Three different atoms in a one-dimensional trap

Atoms A, B and C of masses 2, 6 and 1 move on a continuous line, each in a harmonic trap with ħ = ω = 1. Pairs repel by gδ(x − x′), with g(AB) = 3, g(AC) = 3 and g(BC) = 10. E is the second level of odd parity of the internal motion, without the centre of mass's ½.

Bounds are rounded outwards (lower ones down, upper ones up). Gaps come from the printed numbers.

In mass-scaled coordinates this is a plane oscillator, where a pair of reduced mass μ makes a δ line of strength γ = g√μ: 3√(3/2) = 3.6742 for AB, 3√(2/3) = 2.4495 for AC and 10√(6/7) = 9.2582 for BC. Each ordering fills a wedge of angle φ, with cos²φ = (3/2) × (2/3)/2² = 1/4 (60.00°) for BAC, cos²φ = (3/2) × (6/7)/6² = 1/28 (79.11°) for ABC and cos²φ = (2/3) × (6/7)/1² = 4/7 (40.89°) for ACB. Free levels are 2, 2, 4, 4, 4, 4, 6, 6, …, and hard cores on all three pairs give 1 + 180°/60.00° in BAC, so 2 ≤ E ≤ 4.

In the free states with (1, 0) and (0, 1) quanta along and across AB, √π V = 3.6742 × [[1, 0], [0, 0]] + 2.4495 × [[1/4, 0.4330], [0.4330, 3/4]] + 9.2582 × [[1/28, −0.1856], [−0.1856, 27/28]] ≈ [[4.617, −0.658], [−0.658, 10.765]], with eigenvalues 4.547 and 10.835, so first order estimates 2 + 10.835/√π = 8.113, beyond even the hard-core value.

Weinstein weakens each line by letting it act on only n Hermite modes. With G their free resolvent, each negative eigenvalue of 1/γ + G(ε) is a level lifted above ε. Take ε = 3.33 and the mode x exp(−x²/2), which leaves 1.83 for the motion across. On one line G = Γ(−0.665)/2Γ(−0.165) = 0.2933. Between lines whose directions differ by θ, √π G = Σⱼ C(2j, j) 4⁻ʲ cos²ʲ⁻¹θ (cos²θ − 2j sin²θ)/(2j + 2 − ε):
AB and AC, θ = 60.00°: √(1/4) × [−1/1.33 − (5/8)/0.67 − (33/128)/2.67 − (85/1024)/4.67 − 0.0246/6.67 + …], so the whole series gives G = −0.5088
AB and BC, θ = 79.11°: √(1/28) × [−1/1.33 − (53/56)/0.67 − (321/6272)/2.67 − 0.00229/4.67 − 9.56×10⁻⁵/6.67 + …], so G = −0.2329
AC and BC, θ = 180° − 40.89°: −√(4/7) × [−1/1.33 − (1/7)/0.67 − (12/49)/2.67 − (10/49)/4.67 − (50/343)/6.67 + …], so G = 0.4889.
On AB, AC and BC, 1/γ + G = [[0.2722 + 0.2933, −0.5088, −0.2329], [−0.5088, 0.4082 + 0.2933, 0.4889], [−0.2329, 0.4889, 0.1080 + 0.2933]], with eigenvalues −0.0056, 0.256 and 1.42. Of two free levels under 3.33, one can stay, so E ≥ 3.33. At 3.38, [[0.617, −0.523, −0.242], [−0.523, 0.753, 0.486], [−0.242, 0.486, 0.453]] lifts zero of two, too few.

Rayleigh–Ritz with polynomials in each wedge's polar coordinates gives upper bounds. Gaps are relative to the shift from 2, about 1.45.
n | trial functions | lower | upper | gap | time
1 | hard cores | 3.33 | 4.00 | 46% | 70 ms
2 | 18 | 3.448 | 3.475 | 1.9% | 0.11 s
4 | 60 | 3.45311 | 3.45364 | 0.037% | 0.15 s
8 | 126 | 3.453552 | 3.453617 | 0.0045% | 0.26 s
16 | 270 | 3.4536066 | 3.4536160 | 0.00065% | 0.53 s
32 | 432 | 3.4536144 | 3.4536160 | 0.00011% | 1.5 s
So 3.4536144 ≤ E ≤ 3.4536160. Eight modes give 3.359 without AB (whose trial ⟨V⟩ is 0.074), 3.049 without AC (whose trial ⟨V⟩ is 0.284) and 3.241 without BC (whose trial ⟨V⟩ is 0.043).

The same methods enclose the other low levels of this symmetry.
level | free | bounds (lower at n = 8) | all cores hard
lowest | 2 | [3.003646, 3.003668] | 1 + 180°/79.11° ≈ 3.275 in ABC
third | 4 | [4.767832, 4.767840] | 3 + 180°/79.11° ≈ 5.275 in ABC
fourth | 4 | [4.943438, 4.943518] | 1 + 180°/40.89° ≈ 5.402 in ACB
fifth | 4 | [5.239973, 5.239979] | 1 + 360°/79.11° ≈ 5.551 in ABC
sixth | 4 | [5.39564, 5.39591] | 3 + 180°/60.00° ≈ 6.000 in BAC

Scaling all couplings:
g(AB), g(AC), g(BC) | lower at n = 16 | upper
0.3, 0.3, 1 | 2.4669954 | 2.4669961
1.5, 1.5, 5 | 3.1579758 | 3.1579826
6, 6, 20 | 3.6921218 | 3.6921310
30, 30, 100 | 3.9353449 | 3.9353517